Ground-state bootstrap of two coupled Kerr oscillators with one-photon driving

Bosonic modes a and b have, with no cut-off on the number of quanta,
  H = a†²a² − a†a − 0.25(a† + a) + b†²b² − b†b − 0.25(b† + b) + 0.25(a†b + b†a).
Bound its lowest eigenvalue E₀ on both sides.

Bounds, including derived ones, are rounded outwards (lower ones down, upper ones up). Widths and growth factors come from the printed numbers.

Means are taken in a ground state, averaged over (a, b) → (b, a) and complex conjugation, so they are real. The equations of motion are
  [a, H] = 2a†a² − a + 0.25b − 0.25
  [b, H] = 2b†b² + 0.25a − b − 0.25
Stationarity, ⟨[O, H]⟩ = 0, gives
  O = a: 2⟨a†a²⟩ − ⟨a⟩ + 0.25⟨b⟩ − 0.25 = 0
  O = a²: 4⟨a†a³⟩ + 0.5⟨ab⟩ − 0.5⟨a⟩ = 0
  O = ab: 2⟨a†a²b⟩ + 2⟨b†ab²⟩ + 0.25⟨a²⟩ − 2⟨ab⟩ + 0.25⟨b²⟩ − 0.25⟨a⟩ − 0.25⟨b⟩ = 0
  O = b: 2⟨b†b²⟩ + 0.25⟨a⟩ − ⟨b⟩ − 0.25 = 0
No operator lowers the ground energy, so ⟨O†[H, O]⟩ ≥ 0:
  O = a: −2⟨a†²a²⟩ + ⟨a†a⟩ − 0.25⟨b†a⟩ + 0.25⟨a⟩ ≥ 0
  O = a†: 2⟨a†²a²⟩ + 3⟨a†a⟩ + 0.25⟨b†a⟩ − 0.25⟨a⟩ − 1 ≥ 0
  O = a†a: −0.25⟨b†a⟩ + 0.25⟨a⟩ ≥ 0
  O = a†b: 2⟨a†²b†a²b⟩ − 2⟨a†b†²ab²⟩ − 0.25⟨a†b†a²⟩ + 4⟨a†b†ab⟩ + 0.25⟨b†²ab⟩ − 2⟨b†²b²⟩ + 0.25⟨a†ab⟩ − 0.25⟨b†ab⟩ − 0.25⟨b†a⟩ + 0.25⟨b⟩ ≥ 0

For a short certificate, H equals −2.7 + v†Gv, where the positive pivots of G's Gaussian elimination show that it is a sum of squares:
  v = (b†b, a†a, b, a, b†, a†, 1), G = [1, 0, 0.119, 0.086, −0.119, −0.086, −1.13; 0, 1, 0.086, 0.119, −0.086, −0.119, −1.13; 0.119, 0.086, 0.2325, 0.226, 0, 0, −0.349; 0.086, 0.119, 0.226, 0.2325, 0, 0, −0.349; −0.119, −0.086, 0, 0, 0.0275, 0.024, 0.218; −0.086, −0.119, 0, 0, 0.024, 0.0275, 0.218; −1.13, −1.13, −0.349, −0.349, 0.218, 0.218, 2.645], pivots ≈ 1.0, 1.0, 0.21, 0.011, 0.0037, 0.0031, 0.024
So E₀ ≥ −2.7.

By themselves, squares O†O with O above degree 2 add nothing, since their leading terms can't cancel. They count in the rows that impose both ⟨O†O⟩ ≥ 0 and ⟨O†[H, O]⟩ ≥ 0. The table has the least and greatest ⟨H⟩ that the constraints allow, for all O up to a degree, from exactly checked semidefinite duals. The width between them is relative to 1.26, the best upper bound's gain over the best coherent state, whose energy is about −1.031.

constraints | free moments | lower | upper | width | seconds
squares only | 21 | −2.307 | none | — | 0.04
both, degree 2 | 29 | −2.305 | −0.75 | 1.2 | 0.09
both, degree 3 | 66 | −2.2963 | −1.95 | 0.27 | 0.6
both, degree 4 | 123 | −2.29410543 | −2.29410542 | 7.9×10⁻⁹ | 7

A trial state with 30 oscillator states a mode gives E₀ ≤ −2.29410542. With constraints left out at degree 3, each bound's distance from the opposite end of the best interval, [−2.29410543, −2.29410542], grows by the factor in brackets:

restriction | lower | upper
O above degree 2 only annihilates | −2.3032 (×4.1) | −1.05 (×3.6)
O above degree 2 has at most one creation operator | −2.2980 (×1.8) | −1.10 (×3.5)
no O above degree 2 mixes modes | −2.2995 (×2.5) | −1.71 (×1.7)
⟨O†[H, O]⟩ ≥ 0 only to degree 2, stationarity kept | −2.2970 (×1.3) | −1.10 (×3.5)
⟨O†O⟩ only to degree 2 | −2.3017 (×3.5) | −1.86 (×1.3)

With ⟨H⟩ at most the trial state's energy, the constraints bound other means, beside uncertified values.

mean of | certified at degree 3 | an optimum with squares only
a†a | [1.020, 1.078] | 1.07
a†²a² | [0.103, 0.170] | 0.16
a† + a | [0.690, 0.723] | 0.71
a†² + a² | [0.065, 0.097] | 0.092
a†b + b†a | [−0.53, −0.41] | −0.48
a†b† + ab | [0.360, 0.435] | 0.41
a†b†ab | [1.02, 1.14] | 1.13

The best coherent state, rounded to a = 0.5 − 0.6i and b = 0.5 + 0.6i, gives E₀ ≤ −1.030. On the Fock states |0, 1⟩, |1, 0⟩, |1, 1⟩, |1, 2⟩, |2, 1⟩,
  H = [−1, 0.25, −0.25, 0, 0; 0.25, −1, −0.25, 0, 0; −0.25, −0.25, −2, −0.25√2, −0.25√2; 0, 0, −0.25√2, −1, 0.5; 0, 0, −0.25√2, 0.5, −1],
and the vector (0.17, 0.17, 1, 0.2, 0.2) gives E₀ ≤ −2.229. The ratio ⟨a†²a²⟩/⟨a†a⟩² is in [0.088, 0.164], so the number distribution is narrower than Poisson's.